Intermediate Hamiltonians for a Coulomb potential with an exponential core

In the continuum in three dimensions, H = −½∇² + V(r) in atomic units, with V(r) = −1/r + 10e^(−2r). Bound the lowest level E with ℓ = 0 and with ℓ = 1, by splitting off a solvable Coulomb Hamiltonian H₀ and projecting the rest on N functions. Errors, in brackets, are relative to the binding energy.

Bounds are rounded outwards (lower ones down, upper ones up), and the Sturmians' κ and Z in the safe direction. Errors come from the printed numbers.

Write H = H₀ + W with W > 0. By Cauchy–Schwarz, W ≥ Σ|i⟩(B⁻¹)ᵢⱼ⟨j| for any N functions, where Bᵢⱼ = ⟨i|1/W|j⟩. Bazley takes H₀'s lowest eigenstates, so the levels are bounded below by those of an N×N matrix, but capped at the first level of H₀ that is left out. Ritz's upper bound uses ⟨i|W|j⟩ in place of B⁻¹. Integrals and eigenvalues are enclosed in interval arithmetic, and errors are measured from the middle of a validated node count's interval. The tables give that matrix's lowest eigenvalue, the cap, and the resulting bounds.

For ℓ = 0, −0.17103295 < E < −0.17103294, and the next level is between −0.06841 and −0.06840. The base potential −1.05/r leaves W = 0.05/r + 10e^(−2r). H₀'s levels begin −0.55125, −441/3200 and −49/800, and its first two reduced radial functions are r e^(−21r/20) and (1 − 21r/40)r e^(−21r/40). In the first, ⟨1/W⟩ ≈ 5.02321, whose inverse 0.199076 replaces ⟨W⟩ = 38491341/27568400 ≈ 1.39621. For N = 2, with normalized functions, B ≈ [[5.02321, −9.47047], [−9.47047, 106.862]] and B⁻¹ ≈ [[0.239011, 0.0211820], [0.0211820, 0.0112351]].
N | matrix's lowest | cap | lower | Ritz | lower, next level
1 | −0.3522 | −441/3200 | −0.353 (106%) | 0.85 (597%) | −0.1379 (102%)
2 | −0.3146 | −49/800 | −0.315 (84%) | −0.1615 (5.6%) | −0.1242 (82%)
3 | −0.3035 | −441/12800 | −0.304 (78%) | −0.1634 (4.5%) | −0.1221 (78%)
4 | −0.2988 | −0.02205 | −0.299 (75%) | −0.1640 (4.1%) | −0.1212 (77%)
6 | −0.2951 | −9/800 | −0.296 (73%) | −0.1645 (3.8%) | −0.1205 (76%)

The deeper base −4/r, tuned for N = 6, has the levels −8, −2 and −8/9. In its lowest state, ⟨1/W⟩ ≈ 0.0810949, whose inverse 12.3312 replaces ⟨W⟩ = 17.12. For N = 2, with normalized functions, B ≈ [[0.0810949, −0.0336614], [−0.0336614, 0.415241]] and B⁻¹ ≈ [[12.7606, 1.03444], [1.03444, 2.49210]].
N | matrix's lowest | cap | lower | Ritz | lower, next level
1 | 4.331 | −2 | −2.00 (1070%) | 9.12 (5430%) | −2.00 (2820%)
2 | 0.2546 | −8/9 | −0.889 (420%) | 0.628 (467%) | −0.889 (1200%)
3 | −0.1506 | −0.5 | −0.500 (192%) | −0.134 (22%) | −0.500 (631%)
4 | −0.1709502 | −0.32 | −0.320 (87%) | −0.17068 (0.21%) | −0.320 (368%)
6 | −0.1711005 | −8/49 | −0.171101 (0.040%) | −0.170977 (0.033%) | −0.1633 (139%)
The cap sets the lower bound on E at N = 1, 2, 3 and 4.

Bound Coulomb states are not complete, but the Sturmians Sₙ, which are r e^(−κr) times Laguerre polynomials orthonormal in the weight 1/r, are. With a base −Z/r, they make H₀ + ½κ² diagonal, with entries κ(n + 1) − Z for n = 0, 1, …. Projecting W on Sₙ/r then proves E ≥ −½κ² if that diagonal plus B⁻¹ is positive, and no omitted entry is negative. Any Z ≥ 1 keeps W positive, and Z is taken about as large as the omitted entries allow. The Ritz column uses its own κ, at which −½κ² is its result. For N = 1, κ = 0.595 and Z = 1.18 give the entries −0.585 and 0.01, and B⁻¹ ≈ 0.585227 lifts the first to 0.00023. For N = 2, κ = 0.5876 and Z = 1.76 give the entries −1.1724, −0.5848 and 0.0028. Then B ≈ [[0.7341941, −0.2891239], [−0.2891239, 1.005384]], and the sum [[0.363582, 0.441711], [0.441711, 0.536870]] has determinant 0.000088.
N | κ | Z | lower | Sturmian Ritz | time
1 | 0.595 | 1.18 | −0.1771 (3.5%) | −0.082 (52%) | 80 ms
2 | 0.5876 | 1.76 | −0.1727 (0.97%) | −0.1683 (1.6%) | 0.2 s
3 | 0.58577 | 2.3 | −0.17157 (0.31%) | −0.1687 (1.4%) | 0.3 s
4 | 0.58508 | 2.9 | −0.17116 (0.074%) | −0.1700 (0.60%) | 0.4 s
6 | 0.58488 | 4 | −0.1710424 (0.0055%) | −0.170954 (0.046%) | 0.7 s
From below, six Sturmians beat the best result with six bound states.

For ℓ = 1, −0.1061158 < E < −0.1061157, and the next level is between −0.04932 and −0.04931. With the base −1.05/r, H₀'s levels begin −441/3200, −49/800 and −441/12800, and its first two reduced radial functions are r²e^(−21r/40) and (1 − 7r/40)r²e^(−7r/20). In the first, ⟨1/W⟩ ≈ 80.2497, whose inverse 0.0124611 replaces ⟨W⟩ ≈ 0.0614807. For N = 2, with normalized functions, B ≈ [[80.2497, −40.4238], [−40.4238, 234.906]] and B⁻¹ ≈ [[0.0136438, 0.00234789], [0.00234789, 0.00466106]].
N | matrix's lowest | cap | lower | Ritz | lower, next level
1 | −0.1254 | −49/800 | −0.126 (19%) | −0.076 (28%) | −0.0613 (24%)
2 | −0.1243 | −441/12800 | −0.125 (18%) | −0.093 (12%) | −0.0566 (15%)
3 | −0.1239 | −0.02205 | −0.124 (17%) | −0.095 (10%) | −0.0562 (14%)
4 | −0.1237 | −49/3200 | −0.124 (17%) | −0.095 (10%) | −0.0561 (14%)
6 | −0.1235 | −441/51200 | −0.124 (17%) | −0.0965 (9.1%) | −0.0559 (13%)

The deeper base −2.7/r, tuned for N = 6, has the levels −0.91125, −0.405 and −729/3200. In its lowest state, ⟨1/W⟩ ≈ 0.888162, whose inverse 1.12592 replaces ⟨W⟩ ≈ 1.77315. For N = 2, with normalized functions, B ≈ [[0.888162, −0.438135], [−0.438135, 2.68367]] and B⁻¹ ≈ [[1.22454, 0.199918], [0.199918, 0.405263]].
N | matrix's lowest | cap | lower | Ritz | lower, next level
1 | 0.2147 | −0.405 | −0.405 (282%) | 0.862 (912%) | −0.405 (721%)
2 | −0.09712 | −729/3200 | −0.228 (115%) | −0.087 (18%) | −0.228 (362%)
3 | −0.10612107 | −0.1458 | −0.146 (38%) | −0.106066 (0.047%) | −0.1458 (196%)
4 | −0.10613105 | −81/800 | −0.106132 (0.015%) | −0.106083 (0.031%) | −0.1013 (105%)
6 | −0.1061305 | −729/12800 | −0.106131 (0.014%) | −0.106095 (0.020%) | −0.0570 (16%)
The cap sets the lower bound on E at N = 1, 2 and 3.

With Sturmians, the entries are κ(n + 2) − Z. For N = 1, κ = 0.4648 and Z = 1.39 give the entries −0.4604 and 0.0044, and B⁻¹ ≈ 0.460424 lifts the first to 0.000024. For N = 2, κ = 0.46142 and Z = 1.84 give the entries −0.91716, −0.45574 and 0.00568. Then B ≈ [[1.0768457, −0.12481763], [−0.12481763, 1.0378132]], and the sum [[0.0246069, 0.113266], [0.113266, 0.521447]] has determinant 2.0×10⁻⁶.
N | κ | Z | lower | Sturmian Ritz | time
1 | 0.4648 | 1.39 | −0.1081 (1.9%) | −0.0963 (9.3%) | 80 ms
2 | 0.46142 | 1.84 | −0.10646 (0.32%) | −0.1040 (2.0%) | 0.2 s
3 | 0.46085 | 2.3 | −0.106192 (0.072%) | −0.10557 (0.51%) | 0.3 s
4 | 0.460756 | 2.7 | −0.106149 (0.031%) | −0.10598 (0.13%) | 0.3 s
6 | 0.460712 | 3.6 | −0.106128 (0.012%) | −0.106089 (0.025%) | 0.6 s
From below, six Sturmians beat the best result with six bound states.